Ising model on the breathing pyrochlore lattice, with J₁, J₂, J₄ and Y

The infinite breathing pyrochlore lattice has sites (0,0,0), (2,2,0), (2,0,2), (0,2,2), repeated with periods (5,5,0), (5,0,5) and (0,5,5), with metric R² = x² + y² + z². Each site has a spin σ = ±1, and H = Σ J σᵢσⱼ + Σ Y σᵢσⱼσₖσₗ, counting each pair once, with couplings labelled by symmetry class. Y acts on every image of the regular tetrahedron (0,0,0), (2,2,0), (2,0,2), (0,2,2) (1/4 per site).

class | R² | example | pairs per site
1 | 8 | (0,0,0) to (2,2,0) | 3/2
2 | 18 | (−3,−3,0) to (0,0,0) | 3/2
4 | 50 | (0,0,0) to (−5,5,0) | 3

Bound the ground-state energy per site, E₀, for (J₁, J₂, J₄, Y) = (5, 1, 1, −2), (−3, 1, 1, 1), (6, −3, −1, 2) and (−3, 2, −1, 1).

With spatial averages C = ⟨σᵢσⱼ⟩ and U = ⟨σᵢσⱼσₖσₗ⟩, the energy per site is E = (3/2)J₁C₁ + (3/2)J₂C₂ + 3J₄C₄ + (1/4)YU. An inequality that holds in every state of a small cluster can be averaged over all the cluster's symmetry images. That makes it a linear constraint on these moments in any configuration, periodic or not. Below, a, b, c, … are the values on a cluster's sites, in order, and brackets give the classes of their pairs. Each step adds a constraint that the last optimum violates, and minimizes E again. The steps were picked from a wider search, with the final certificate known.

For (5, 1, 1, −2), E = (15/2)C₁ + (3/2)C₂ + 3C₄ − (1/2)U. Term by term, E ≥ −25/2 at the moments (C₁, C₂, C₄, U) = (−1, −1, −1, 1).
On the equilateral triangle a (0,0,0), b (2,2,0), c (2,0,2) [all pairs in class 1], ⟨(a+b+c)²⟩ = 3 + 6C₁ ≥ 1, as the sum is odd, so L₁ = 1 + 3C₁ ≥ 0. It was −2 at the last optimum; now linear programming gives E ≥ −15/2 at (−1/3, −1, −1, 1).
On the equilateral triangle a (0,0,0), b (−5,5,0), c (−5,0,5) [all pairs in class 4], (a+b+c)² ≥ 1 gives L₂ = 1 + 3C₄ ≥ 0. It was −2; now E ≥ −11/2 at (−1/3, −1, −1/3, 1).
On (−3,0,−3), (−3,−3,0), (0,0,0) [all pairs in class 2], (a+b+c)² ≥ 1 gives L₃ = 1 + 3C₂ ≥ 0. It was −2; now E ≥ −9/2 at (−1/3, −1/3, −1/3, 1).
The certificate is E + 9/2 = (5/2)L₁ + L₂ + (1/2)L₃ + (1/2)(1 − U), in which no term is negative. From above, a search of periodic cells suggests σ = −1 only where 2x + y ≡ 0, 6, 7, 9 mod 10 (8-site cell). Per cell 8 of 12, 8 of 12 and 16 of 24 pairs are antiparallel, which matches the optimum, so E₀ = −9/2.
Relative to the ordering energy (a uniformly random configuration’s energy minus this one’s), 9/2, the gap went 178%, 67%, 22%, 0, and dropping one constraint reopens it to 111% (L₁), 44% (L₂) or 22% (L₃). For general couplings the multipliers are J₁/2 on L₁, J₄ on L₂, J₂/2 on L₃ and −Y/4 on (1 − U). Varying J₄ alone, the proof holds for J₄ ≥ 0. Below 0 the structure is beaten by σ = −1 only where x ≡ 2 mod 5 (4-site cell), with moments (−1/3, −1/3, 1, 1).

For (−3, 1, 1, 1), E = −(9/2)C₁ + (3/2)C₂ + 3C₄ + (1/4)U. With L₁ to L₃, E ≥ −25/4 at (1, −1/3, −1/3, −1).
On the regular tetrahedron a (0,0,0), b (2,2,0), c (2,0,2), d (0,2,2), add these lines, whose means follow the arrows:
  −(ab + ac + ad + bc + bd + cd) → −6C₁
  3abcd → 3U
Over 2⁴ states the least sum is −3, so L₄ = 1 − 2C₁ + U ≥ 0. It was −2; now E ≥ −23/4 at (1, −1/3, −1/3, 1).
The certificate is E + 23/4 = L₂ + (1/2)L₃ + (1/4)L₄ + 4(1 − C₁). Take σ = −1 only where y ≡ 0 mod 2 (8-site cell). Per cell 0 of 12, 8 of 12 and 16 of 24 pairs are antiparallel, which matches the optimum, so E₀ = −23/4.
Relative to the ordering energy, 23/4, the gap went 8.7%, 0, and dropping one constraint reopens it to 35% (L₂), 17% (L₃) or 8.7% (L₄). The simpler choice of σ = +1 everywhere has moments (1, 1, 1, 1), so the certificate's nonzero terms are L₂ = 4 and L₃ = 4, and it lies 4 + (1/2)·4 = 6 above the lower bound.

For (6, −3, −1, 2), E = 9C₁ − (9/2)C₂ − 3C₄ + (1/2)U. With L₁ to L₄, E ≥ −11 at (−1/3, 1, 1, −1).
On a (2,2,0), b (2,5,−3), c (−3,0,−3), d (0,0,0) [da in class 1; ab, cd in 2; bc in 4], one of a = b, b = c, c = d, d ≠ a must fail. Their failure rates obey 2(1 − C₂)/2 + (1 − C₄)/2 + (1 + C₁)/2 ≥ 1, or L₅ = 2 + C₁ − 2C₂ − C₄ ≥ 0. It was −4/3; now E ≥ −8 at (−1/3, 1/3, 1, −1).
On a (−5,2,−3), b (−5,5,0), c (0,0,0), d (0,2,2) [cd in 1; ab in 2; bc, da in 4], one of a = b, b = c, c ≠ d, d = a must fail. Their failure rates obey (1 − C₂)/2 + 2(1 − C₄)/2 + (1 + C₁)/2 ≥ 1, or L₆ = 2 + C₁ − C₂ − 2C₄ ≥ 0. It was −2/3; now E ≥ −23/3 at (−1/3, 5/9, 5/9, −1).
On the regular tetrahedron a (0,0,0), b (2,2,0), c (2,0,2), d (0,2,2) [all pairs in class 1; abcd in U], ⟨(1−a)(1−b)(1−c)(1−d) + (1+a)(1+b)(1+c)(1+d)⟩ = 2 + 12C₁ + 2U, so L₇ = 1 + 6C₁ + U ≥ 0. It was −2; now E ≥ −20/3 at (−1/3, 5/9, 5/9, 1).
On a (−3,0,−3), b (−3,−3,0), c (0,0,0), d (2,2,0), e (2,0,2), f (0,2,2), g (−3,5,2), add:
  cd + ce + cf + de + df + ef → 6C₁
  −2(ab + fg) − 6ac → −10C₂
  −6ag → −6C₄
  4cg − 2(ad + be) → 0, in a further class 3, with R² = 38
  −cdef → −U
Over 2⁷ states the least sum is −11, so L₈ = 11 + 6C₁ − 10C₂ − 6C₄ − U ≥ 0. It was −8/9; now E ≥ −44/7 at (−1/3, 3/7, 13/21, 1).
On (−3,0,−3), (0,0,0), (−5,5,0) [ab in 2; ac in 3; bc in 4], (a−b+c)² ≥ 1 gives 1 − C₂ − C₄ + C₃ ≥ 0. On a (0,−3,−3), b (7,−3,0), c (0,0,0), d (2,2,0), e (2,0,2) [cd, ce, de in 1; ac in 2; ad, ae, be in 3; bd in 4; ab, bc in a further class 5, with R² = 58], ⟨(c+d+e−a−b)²⟩ = 5 + 6C₁ − 2C₂ − 2C₄ − 6C₃ ≥ 1, so 2 + 3C₁ − C₂ − C₄ − 3C₃ ≥ 0. Adding these two with weights 3 and 1 cancels C₃ and leaves L₉ = 5 + 3C₁ − 4C₂ − 4C₄ ≥ 0. It was −4/21; now E ≥ −25/4 at (−1/3, 1/2, 1/2, 1).
The certificate is E + 25/4 = (33/32)L₇ + (3/8)L₈ + (3/16)L₉ + (5/32)(1 − U). Take σ = −1 only at (0,−3,−3), (−3,0,−3), (2,5,−3), (−3,−3,0), (0,0,0), (−8,2,0), (−5,5,0), (−8,0,2), (0,2,2), (−3,5,2), (5,7,2), (0,−5,5), (−5,0,5), (−3,2,5), (0,5,5), (5,2,7), with periods (10,10,0), (10,0,10), (0,10,10) (32-site cell). Per cell 32 of 48, 12 of 48 and 24 of 96 pairs are antiparallel, which matches the optimum, so E₀ = −25/4.
Relative to the ordering energy, 25/4, the gap went 76%, 28%, 23%, 6.7%, 0.57%, 0, and dropping one constraint reopens it to 20% (L₇), 4.0% (L₈) or 0.57% (L₉). For general couplings the multipliers are (8J₁ + 3J₂ + 6J₄)/32 on L₇, (6J₄ − 3J₂)/8 on L₈, (9J₂ − 30J₄)/16 on L₉ and (8J₁ + 15J₂ − 18J₄ − 8Y)/32 on (1 − U). Varying J₂ alone, the proof holds for −10/3 ≤ J₂ ≤ −2. Below −10/3 the structure is beaten by σ = −1 only where y ≡ 0, 7 mod 10 (8-site cell), with moments (−1/3, 1, −1/3, 1).

For (−3, 2, −1, 1), E = −(9/2)C₁ + 3C₂ − 3C₄ + (1/4)U. With L₁ to L₉, E ≥ −33/4 at (1, −1/3, 1, 1).
On a (−3,−3,0), b (−5,−3,2), c (0,2,2), d (0,0,0) [ab, cd in 1; da in 2; bc in 4], one of a = b, b = c, c = d, d ≠ a must fail. Their failure rates obey 2(1 − C₁)/2 + (1 − C₄)/2 + (1 + C₂)/2 ≥ 1, or L₁₀ = 2 − 2C₁ + C₂ − C₄ ≥ 0. It was −4/3; now E ≥ −67/12 at (1/3, −1/3, 1, −1/3).
On a (0,0,0), b (0,2,2), c (−5,2,−3), d (−5,5,0) [ab in 1; cd in 2; bc, da in 4], one of a = b, b = c, c ≠ d, d = a must fail. Their failure rates obey (1 − C₁)/2 + 2(1 − C₄)/2 + (1 + C₂)/2 ≥ 1, or L₁₁ = 2 − C₁ + C₂ − 2C₄ ≥ 0. It was −2/3; now E ≥ −185/36 at (5/9, −1/3, 5/9, 1/9).
On a (0,−3,−3), b (−3,0,−3), c (−3,−3,0), d (0,0,0), e (2,2,0), f (−5,−3,2), g (2,0,2), k (0,2,2), add:
  −(de + dg + dk + eg + ek + gk) − 12cf → −18C₁
  4(ab + ac + ad + bc + bd + cd) → 24C₂
  −12fk → −12C₄
  10ck − 2(ae + ag + be + bk + cg) → 0, in class 3
  −degk → −U
Over 2⁸ states the least sum is −23, so L₁₂ = 23 − 18C₁ + 24C₂ − 12C₄ − U ≥ 0. It was −16/9; now E ≥ −101/20 at (3/5, −1/5, 3/5, 1/5).
On (5,−5,0), (0,0,0), (2,0,2) [bc in 1; ac in 3; ab in 4], (a−b+c)² ≥ 1 gives 1 − C₁ − C₄ + C₃ ≥ 0. On a (−3,0,−3), b (−3,−3,0), c (0,0,0), d (−8,2,0), e (0,2,2) [ce in 1; ab, ac, bc in 2; ad, ae, be in 3; bd in 4; cd, de in a further class 6, with R² = 68], ⟨(a+b+c−d−e)²⟩ = 5 − 2C₁ + 6C₂ − 2C₄ − 6C₃ ≥ 1, so 2 − C₁ + 3C₂ − C₄ − 3C₃ ≥ 0. Adding these two with weights 3 and 1 cancels C₃ and leaves L₁₃ = 5 − 4C₁ + 3C₂ − 4C₄ ≥ 0. It was −2/5; now E ≥ −253/52 at (9/13, −3/13, 5/13, 5/13).
The certificate is E + 253/52 = (15/52)L₄ + (9/13)L₁₀ + (1/26)L₁₂ + (6/13)L₁₃. Take σ = −1 only at (0,−3,−3), (−3,−3,0), (0,0,0), (2,2,0), (5,5,0), (2,0,2), (0,2,2), (7,5,2), (5,7,2), (5,0,5), (7,2,5), (0,5,5), (2,7,5), (5,2,7), (2,5,7), (0,0,10), with periods (10,10,0), (10,0,10), (0,10,10) (32-site cell). Per cell 6 of 48, 30 of 48 and 36 of 96 pairs are antiparallel, and the moments are (3/4, −1/4, 1/4, 1/2), so −253/52 ≤ E₀ ≤ −19/4. The gap, (6/13)·(1/4) = 3/26, comes from L₁₃ = 1/4. The search did not close it.
Relative to the ordering energy, 19/4, the gap went 74%, 18%, 8.2%, 6.3%, 2.4%, and dropping one constraint widens it to 11% (L₄), 6.3% (L₁₀), 3.5% (L₁₂) or 6.3% (L₁₃). The simpler choice of σ = −1 only at (0,7,−3), (0,0,0), (2,2,0), (2,0,2), (0,2,2), with periods (5,0,5), (5,10,−5), (−5,10,5) (16-site cell) has moments (3/4, −1/12, 1/3, 1/2), so the certificate's nonzero terms are L₁₀ = 1/12, L₁₂ = 3 and L₁₃ = 5/12, and it lies (9/13)·(1/12) + (1/26)·3 + (6/13)·(5/12) = 19/52 above the lower bound.

The searches whose results were kept took 1 s.